Ranking 4 shapes of H₇⁶⁺

Shape I: Sites 1–7 are fixed in the xy plane at (0,0), (0,2), (0,4), (0,6), (1,1), (1,3) and (1,5), with x in units of 0.9 and y in units of 0.9√3.
Shape II: Sites 1–7 are fixed in the xy plane at (0,2), (2,0), (2,2), (3,1), (3,3), (5,1) and (6,2), with x in units of 0.9 and y in units of 0.9√3.
Shape III: Sites 1–7 are fixed in the xy plane at (0,2), (2,0), (2,2), (3,1), (5,1), (5,3) and (6,2), with x in units of 0.9 and y in units of 0.9√3.
Shape IV: Sites 1–7 are fixed in the xy plane at (0,0), (0,4), (2,0), (2,2), (2,4), (3,1) and (3,3), with x in units of 0.9 and y in units of 0.9√3.
Each site holds a proton. An electron in ℝ³ has H = −½Δ − Σ Zᵢ/rᵢ in atomic units, Zᵢ being the 7 charges and rᵢ its distances to them. How do I, II, III and IV rank by the ground energy E, and by E + U with the nuclear repulsion U?

Bounds are rounded outwards (lower ones down, upper ones up). Differences and the percentage come from the printed bounds.

First, each one's point group, its repulsion, and the upper bound from an atomic orbital exp(−Zᵢrᵢ) on the best site:
I (C₂v): U = 6/1.8 + 5/√9.72 + 4/√22.68 + 3/√38.88 + 2/√61.56 + 1/√87.48 is in [6.6199, 6.6200]. Site 6 feels the potential 2/1.8 + 2/3.12 + 2/4.76 ≈ 2.17, and gives E ≤ −2.58.
II (Cs): U = 6/1.8 + 8/√9.72 + 3/3.6 + 3/√22.68 + 1/5.4 is in [7.5477, 7.5478]. Site 4 feels the potential 3/1.8 + 3/3.12 ≈ 2.63, and gives E ≤ −2.99.
III (Cs): U = 6/1.8 + 7/√9.72 + 3/3.6 + 3/√22.68 + 2/5.4 is in [7.4122, 7.4123]. Site 4 feels the potential 3/1.8 + 2/3.12 + 1/3.6 ≈ 2.59, and gives E ≤ −2.95.
IV (C₂v): U = 6/1.8 + 5/√9.72 + 2/3.6 + 2/√22.68 + 2/5.4 + 2/√38.88 + 2/√42.12 is in [6.9118, 6.9119]. Site 4 feels the potential 2/1.8 + 2/3.12 + 2/3.6 ≈ 2.31, and gives E ≤ −2.71.

By Lieb's monotonicity theorem, E can't fall if none of the 21 distances shrinks.
E(IV) ≤ E(I): sending IV's sites 1–7 to I's 1, 4, 5, 6, 7, 2, 3 stretches R₁₂ from 6.24 to 9.35, R₁₄ from 3.6 to 4.76, R₁₅ from 6.49 to 7.85, R₁₇ from 5.4 to 6.24, R₂₃ from 6.49 to 7.85, R₂₄ from 3.6 to 4.76 and 1 more.

Write E = −k²/2. Relative to −½Δ + k²/2, each k/rᵢ has the eigenvalue 1/n on the nth shell of Sturmians (hydrogen orbitals with exponent k) about its site. Raising these to 1/(N+1) past shell N can only strengthen the attraction, and dropping them only weaken it, so finite matrices enclose E (Birman–Schwinger). The table has these enclosures, and how many of the 6 pairs they order.
N | I | II | III | IV | by E | by E+U | time
2 | [−4.64, −1.58] | [−4.65, −1.79] | [−4.65, −1.75] | [−4.64, −1.62] | 0 | 0 | 0.2 s
4 | [−3.14, −2.22] | [−3.34, −2.77] | [−3.29, −2.66] | [−3.16, −2.33] | 0 | 0 | 0.2 s
6 | [−2.89, −2.55] | [−3.229, −3.140] | [−3.16, −3.04] | [−2.95, −2.73] | 4 | 4 | 0.3 s
9 | [−2.815, −2.752] | [−3.211, −3.191] | [−3.135, −3.113] | [−2.902, −2.865] | 6 | 6 | 2.1 s

With the best bounds above, the differences in E are III − II in [0.056, 0.098], IV − III in [0.211, 0.270] and I − IV in [0.05, 0.15]. So II < III < IV < I. The widest enclosure is 17% of the least difference between II and I, 0.376. The differences in E + U are IV − I in [0.14, 0.25], III − IV in [0.230, 0.290] and II − III in [0.037, 0.080]. So I < IV < III < II.